Temple and Schur bounds for Ni₄Fe as a square pyramid

Sites 1, 2, 3, 4 are Ni²⁺ (s = 1); site 5 is Fe³⁺ (s = 5/2). H = Σ J Sᵢ·Sⱼ over 8 bonds (model values, cm⁻¹):
J = 40 on 1–5, 3–5
J = 30 on 2–5, 4–5
J = 16 on 1–2
J = 12 on 1–4, 2–3, 3–4
Bound E(S), the lowest energy of total spin S, and find the ground state's spin.

Bounds are rounded outwards (lower ones down, upper ones up), and the squared elements w and the terms of Schur's sum are rounded up. Errors and differences come from the printed numbers.

With S(…) summing spins, H is H₀ = 12 S(1,3)·S(2,4) + 30 S(1,2,3,4)·S₅ plus V = 4 S₁·S₂ + 10 S₁·S₅ + 10 S₃·S₅. If S(1,3), S(2,4) and S(1,2,3,4) have spins a, b and c, H₀ has Kambe's levels ε = −6 a(a+1) − 6 b(b+1) − 9 c(c+1) + 15 S(S+1) − 131.25. Piece by piece,
  4 S₁·S(2,5) ≥ −4×1×(7/2 + 1) = −18
  6 S₅·S(1,3) ≥ −6×2×(5/2 + 1) = −42
  4 S₃·S₅ ≥ −4×1×(5/2 + 1) = −14
Pairs in several pieces get their full J: 6 + 4 = 10 on 1–5, 3–5. So V ≥ −18 − 42 − 14 = −74.

By Weyl, a sector's nth level is at least its nth ε − 74; ρ is this bound for n = 2. Its first Kambe state has ⟨H⟩ = η ≥ E, where each bond of V adds J × projection factors × the dot product of the groups it joins. V's squared elements w to other states follow from 6j symbols, and only nonzero ones are listed. Temple gives E ≥ η − Σw/(ρ − η) if η < ρ. The Schur complement gives E ≥ L if L < ρ and Σ w/(ε − 74 − L) ≤ η − L.

S = 3/2, 16 multiplets: (a, b, c) = (2, 2, 4) at ε = −327, (2, 2, 3) at −255, (1, 2, 3) at −231, (2, 1, 3) at −231, …
  η = −327 + 4×(1/2)×(1/2)×4 + 10×(1/4)×(−25/2) + 10×(1/4)×(−25/2) = −385.5, and ρ = −329.
  To (2, 2, 3) at −255: w = (10 + 10)²×135/448 < 120.6
  Temple: E ≥ −385.5 − 120.6/56.5 ≥ −387.64.
  Schur: L = −387.56 works, as 120.6/58.56 ≤ 2.06 ≤ 2.06.

S = 1/2, 9 multiplets: (a, b, c) = (2, 2, 3) at ε = −300, (1, 2, 3) at −276, (2, 1, 3) at −276, (2, 2, 2) at −246, …
  η = −300 + 0 + 10×(1/4)×(−10) + 10×(1/4)×(−10) = −350, and ρ = −350.
  To (1, 2, 3) at −276: w = (3×4 − 5×10 + 5×10)²×1/18 = 8
  To (2, 1, 3) at −276: w = 4²×1/2 = 8
  To (2, 2, 2) at −246: w = (10 + 10)²×1/4 = 100
  Temple fails, as η ≥ ρ.
  Schur: L = −355.65 works, as 8/5.65 + 8/5.65 + 100/35.65 ≤ 1.416 + 1.416 + 2.806 = 5.638 ≤ 5.65.

Diagonalization certifies −386.88797 ≤ E(3/2) ≤ −386.88796. Errors from that upper end, relative to η − E ≈ −385.5 + 386.88796 = 1.38796, with Schur and Ritz keeping the lowest Kambe states exactly:
  Weyl: ≥ −401 (1017%)
  Temple: ≥ −387.64 (54%)
  1 state: ≥ −387.56 (48%), ≤ −385.5 (100%)
  2 states: ≥ −386.903 (1.1%), ≤ −386.849 (2.8%)
  4 states: ≥ −386.902 (1.0%), ≤ −386.851 (2.7%)
  5 states: ≥ −386.88823 (0.019%), ≤ −386.88721 (0.054%)
Second-order perturbation theory, −385.5 − 120.6/72 ≈ −387.18, is too low by 21% of η − E.

For other spins Weyl gives E(5/2) ≥ −326 from (2, 2, 4), E(7/2) ≥ −221 from (2, 2, 4), E(9/2) ≥ −86 from (2, 2, 4), and no less for the rest. So S = 3/2 is lowest, by between −355.65 + 386.88796 = 31.23796 and −350 + 386.88797 = 36.88797 cm⁻¹.